BHe⁶⁺ at a bond length of 0.4: a two-sided bound from Temple's inequality, and the terms that raise the lower bound

An electron moves around two fixed nuclei on the z axis: A, of charge 5, at z = −0.2, and B, of charge 2, at z = 0.2. The boron nucleus is A, not B. The electron's distances are a from A and b from B. E is the ground-state energy. In atomic units, without the constant Coulomb energy between A and B,
  H = −∇²/2 + V, with V = −5/a − 2/b.
The task is to bound E from both sides, without a basis set. Proved bounds are rounded outwards at each step, starting from unrounded values. The window and the final percentages come from the printed energies, and a number after “at most” is rounded up.

The configurations are |a − b| ≤ 0.4 ≤ a + b. Let c = (a² + b² − 0.16)/(2ab), the cosine of the angle between the directions to A and B. The lowest state is unique and has no nodes, so it is a function of a and b. With Δ = ∇²,
  |∇a|² = 1, |∇b|² = 1, ∇a·∇b = c, Δa = 2/a, Δb = 2/b.

Let E₁ be the next level among states of this form, or the start of their continuum if there is none. On these states (H − E)(H − E₁) ≥ 0, as no level lies between. For a trial state with mean ⟨H⟩ < E₁ and variance σ² = ⟨H²⟩ − ⟨H⟩², that gives
  ⟨H⟩ − σ²/(E₁ − ⟨H⟩) ≤ E ≤ ⟨H⟩ (Temple's inequality).
E₁ may be replaced by a proved lower bound that is still above ⟨H⟩, but not by a variational estimate, which is too high. So first bound E₁ from below.

Give the nuclei shares κ₁ and κ₂ of the kinetic energy, with κ₁ + κ₂ = 1. The two parts are hydrogen-like, with levels −25/(2κ₁n²) and −2/(κ₂n²) for n ≥ 1. At the best split, these add up to −(5/n₁ + 2/n₂)²/2. By Weyl's inequality, n₁ = n₂ = 1 bounds the lowest level, and n₁ = 2, n₂ = 1 the second. This proves E₁ ≥ −10.125.

That argument ignores how much the two nuclei's lowest orbitals overlap. The Birman–Schwinger principle uses it. Let T = (k² − ∇²)/2. The eigenvalues of T⁻¹(1/a) are 1/(kn) for n ≥ 1, and the largest belongs to the Sturmian exp(−ka). So in the inner product ⟨f|T|g⟩,
  kT⁻¹(5/a + 2/b) ≤ 7/2 + (5Π₁ + 2Π₂)/2,
where Π₁ and Π₂ project on the two nuclei's Sturmians. Their overlap is O = (1 + w) exp(−w), with w = 0.4k, so the second largest eigenvalue of 5Π₁ + 2Π₂ is Λ = 3.5 − √(2.25 + 10O²). At most one level lies below −k²/2 if 7/2 + Λ/2 ≤ k. Iterate, working from unrounded values and rounding k up:
  k | O | Λ | 7/2 + Λ/2
  4.5 | 0.4628 | 1.4042 | 4.2021
  4.21 | 0.4982 | 1.3246 | 4.1623
  4.17 | 0.5032 | 1.3131 | 4.1565
  4.16 | 0.5045 | 1.3102 | 4.1551
The condition holds at k = 4.16, which proves E₁ ≥ −8.7.

The better of these is E₁ ≥ −8.7. Now take ψ = P exp(−S). For any function g,
  H(g exp(−S)) = (Wg + ∇S·∇g − Δg/2) exp(−S), with W = V + ΔS/2 − |∇S|²/2.
The variance is the mean square of Hψ/ψ − ⟨H⟩, the deviation of the local energy. Each round shows how much of it lies in a few regions, but chooses its term by scanning a fixed list of 12 terms for P and 3 for S, with S limited to three terms in all. A constant in a denominator is tried at two values, and the better is used. Terms are ranked by the lower bound that they give. The best term, one of the next four, the one with the lowest ⟨H⟩ and a few drawn at random are shortlisted and optimized more thoroughly, and the best of them is kept. A large variational calculation, which is no part of the proof, is done first to set the regions and the constants, to measure gains and to judge when to stop.
The tables below are only computed. Those of the shortlists use unrounded values, and leave out near-ties with the best. For each state that is kept, P is optimized again after S is rounded, and ⟨H⟩ and σ² are enclosed by quadrature with rigorous error bounds.

Start with S = 4.95a + 0.6b and P = 1. The local energy is
  W = −0.05/a − 1.4/b − 12.43125 − 2.97c,
so its mean and variance follow from those of its terms, which are shown rounded:
  term | mean | covariances with the terms so far
  1/a | 5.189 | 26.10
  1/b | 2.573 | 0.027, 2.486
  c | 0.3986 | −0.694, −0.4176, 0.2484
Then ⟨H⟩ ≈ −17.4767 and σ² ≤ 3.46. Temple's correction is at most 3.46/8.77 ≤ 0.395, which proves −17.872 ≤ E ≤ −17.476.

Round 1. Of four regions, which may overlap, those with the most variance are:
  region | probability | share of σ² | mean deviation there
  a < 0.1 | 9% | 6% | 0.4
  b < 0.2 | 4% | 81% | −4.9
  c < −0.5 | 8% | 24% | 0.8
With S = αa + βb, some shortlisted terms for P have these values of ∇S·∇g − Δg/2:
  g = a: −1/a + α + βc
  g = b: −1/b + β + αc
  g = 1/(a + b): 1/(a(a + b)²) + 1/(b(a + b)²) − α(1 + c)/(a + b)² − β(1 + c)/(a + b)² − 2(1 + c)/(a + b)³
With all the parameters optimized again for each shortlisted term:
  term | its coefficient | ⟨H⟩ | σ² | lower bound
  a in P | no gain (meaning under about 1% of what is left to gain)
  b in P | no gain
  1/(a + b) in P | no gain
  (a − b)⁴ in S | −1.8 | −17.5294 | 2.01 | −17.757
  (a − b)² in S | −0.84 | −17.5504 | 0.361 | −17.591
Keep (a − b)² in S. Rounded, S = 4.4a + 1.12b − 0.84(a − b)² and P = 1.
Then ⟨H⟩ ≈ −17.55025 and σ² ≤ 0.363. Temple's correction is at most 0.363/8.85 ≤ 0.0411, which proves −17.5914 ≤ E ≤ −17.5502.

Round 2. Of four regions, which may overlap, those with the most variance are:
  region | probability | share of σ² | mean deviation there
  a < 0.1 | 8% | 17% | −0.55
  b < 0.2 | 6% | 35% | 0.5
  c < −0.5 | 8% | 23% | 0.4
With S = αa + βb + γ(a − b)², some shortlisted terms for P have these values of ∇S·∇g − Δg/2:
  g = 1/(a + b): 1/(a(a + b)²) + 1/(b(a + b)²) − α(1 + c)/(a + b)² − β(1 + c)/(a + b)² − 2(1 + c)/(a + b)³
  g = (a − b)³: −3(a − b)²/a + 3(a − b)²/b + 6(a − b)(c − 1) + 3α(1 − c)(a − b)² + 3β(a − b)²(c − 1) + 12γ(1 − c)(a − b)³
  g = b²: −3 + 2βb + 4γb(a − b)(c − 1) + 2αbc
  g = a: −1/a + α + 2γ(1 − c)(a − b) + βc
With all the parameters optimized again for each shortlisted term:
  term | its coefficient | ⟨H⟩ | σ² | lower bound
  1/(a + b) in P | −0.017 | −17.55436 | 0.278 | −17.5858
  (a − b)³ in P | 0.50 | −17.55432 | 0.0919 | −17.5647
  b² in P | −0.20 | −17.54758 | 0.362 | −17.5885
  (a − b)/(a + b) in P | 0.032 | −17.55482 | 0.286 | −17.5871
  a in P | 0.93 | −17.55600 | 0.252 | −17.5844
Keep (a − b)³ in P, although a in P gives a lower ⟨H⟩. Rounded, S = 4.5a + 1.02b − 0.95(a − b)² and P = 1 + 0.5(a − b)³.
Then ⟨H⟩ ≈ −17.55461 and σ² ≤ 0.0897. Temple's correction is at most 0.0897/8.85 ≤ 0.0102, which proves −17.5649 ≤ E ≤ −17.5546.

Round 3. Of four regions, which may overlap, those with the most variance are:
  region | probability | share of σ² | mean deviation there
  a < 0.1 | 8% | 14% | −0.07
  a > 0.5 | 12% | 41% | 0.46
  c < −0.5 | 8% | 8% | 0.20
With S = αa + βb + γ(a − b)², some shortlisted terms for P have these values of ∇S·∇g − Δg/2:
  g = a²: −3 + 2αa + 4γa(1 − c)(a − b) + 2βac
With all the parameters optimized again for each shortlisted term:
  term | its coefficient | ⟨H⟩ | σ² | lower bound
  b² in P | −0.18 | −17.555832 | 0.0527 | −17.56178
  (a − b)/(a + b) in P | 0.018 | −17.555282 | 0.0720 | −17.56341
  1/(a + b) in P | −0.015 | −17.558263 | 0.0142 | −17.55987
  a² in P | −0.21 | −17.556584 | 0.0403 | −17.56114
  a in P | −0.56 | −17.556590 | 0.0396 | −17.56106
Keep 1/(a + b) in P. Rounded, S = 4.566a + 1.08b − 0.96(a − b)² and P = 1 + 0.48(a − b)³ − 0.0155/(a + b).
Then ⟨H⟩ ≈ −17.558263 and σ² ≤ 0.0143. Temple's correction is at most 0.0143/8.85 ≤ 0.00162, which proves −17.55989 ≤ E ≤ −17.55826.

Round 4. Of four regions, which may overlap, those with the most variance are:
  region | probability | share of σ² | mean deviation there
  a < 0.1 | 8% | 15% | 0.08
  a > 0.5 | 11% | 44% | 0.16
  c < −0.5 | 8% | 9% | −0.04
With S = αa + βb + γ(a − b)², some shortlisted terms for P have these values of ∇S·∇g − Δg/2:
  g = 1/(1 + b)²: 2/(b(1 + b)³) − 2β/(1 + b)³ + 4γ(1 − c)(a − b)/(1 + b)³ − 2αc/(1 + b)³ − 3/(1 + b)⁴
  g = ab: −a/b − b/a − c + αb + βa + 2γa(a − b)(c − 1) + 2γb(1 − c)(a − b) + αac + βbc
  g = (a + b)³: −3(a + b)²/a − 3(a + b)²/b − 6(1 + c)(a + b) + 3α(1 + c)(a + b)² + 3β(1 + c)(a + b)²
With all the parameters optimized again for each shortlisted term:
  term | its coefficient | ⟨H⟩ | σ² | lower bound
  1/(1 + b)² in P | −0.052 | −17.5582677 | 0.0129 | −17.559722
  ab in P | −0.16 | −17.5587597 | 0.00433 | −17.559249
  (a + b)³ in P | −0.012 | −17.5587206 | 0.00611 | −17.559411
  a in P | −0.42 | −17.5585175 | 0.00545 | −17.559133
Keep a in P, although ab in P gives a lower ⟨H⟩. Rounded, S = 4.1a + 1.06b − 0.953(a − b)² and P = 1 + 0.46(a − b)³ − 0.0125/(a + b) − 0.42a.
Then ⟨H⟩ ≈ −17.5585312 and σ² ≤ 0.00537. Temple's correction is at most 0.00537/8.85 ≤ 6.07×10⁻⁴, which proves −17.559139 ≤ E ≤ −17.558531.

Round 5. Of four regions, which may overlap, those with the most variance are:
  region | probability | share of σ² | mean deviation there
  a < 0.1 | 8% | 12% | 0.040
  b < 0.2 | 6% | 7% | −0.001
  a > 0.5 | 11% | 41% | −0.05
With all the parameters optimized again for each shortlisted term:
  term | its coefficient | ⟨H⟩ | σ² | lower bound
  a² in P | 0.10 | −17.5586491 | 0.00380 | −17.559078
  ab in P | −0.053 | −17.5586996 | 0.00349 | −17.559093
  (a + b)³ in P | no gain
  1/(1 + b)² in P | −0.036 | −17.5586934 | 0.00333 | −17.559069
Keep 1/(1 + b)² in P, although ab in P gives a lower ⟨H⟩. Rounded, S = 4.07a + 1.1b − 0.98(a − b)² and P = 1 + 0.47(a − b)³ − 0.011/(a + b) − 0.423a − 0.0354/(1 + b)².
Then ⟨H⟩ ≈ −17.5586859 and σ² ≤ 0.00345. Temple's correction is at most 0.00345/8.85 ≤ 3.90×10⁻⁴, which proves −17.559076 ≤ E ≤ −17.558685.
In one more round, the best term closes less than a fifth of the gap from the last table's best bound to the large calculation's E, so stop here.

The window is 3.9×10⁻⁴ wide, at most 2.3×10⁻⁵ of the binding energy below the continuum at 0. The large variational calculation gives E ≈ −17.558844 and E₁ ≤ −6.9 (computed). So 59% of the window lies below E, and a better bound on E₁ could cut Temple's correction by at most 17%.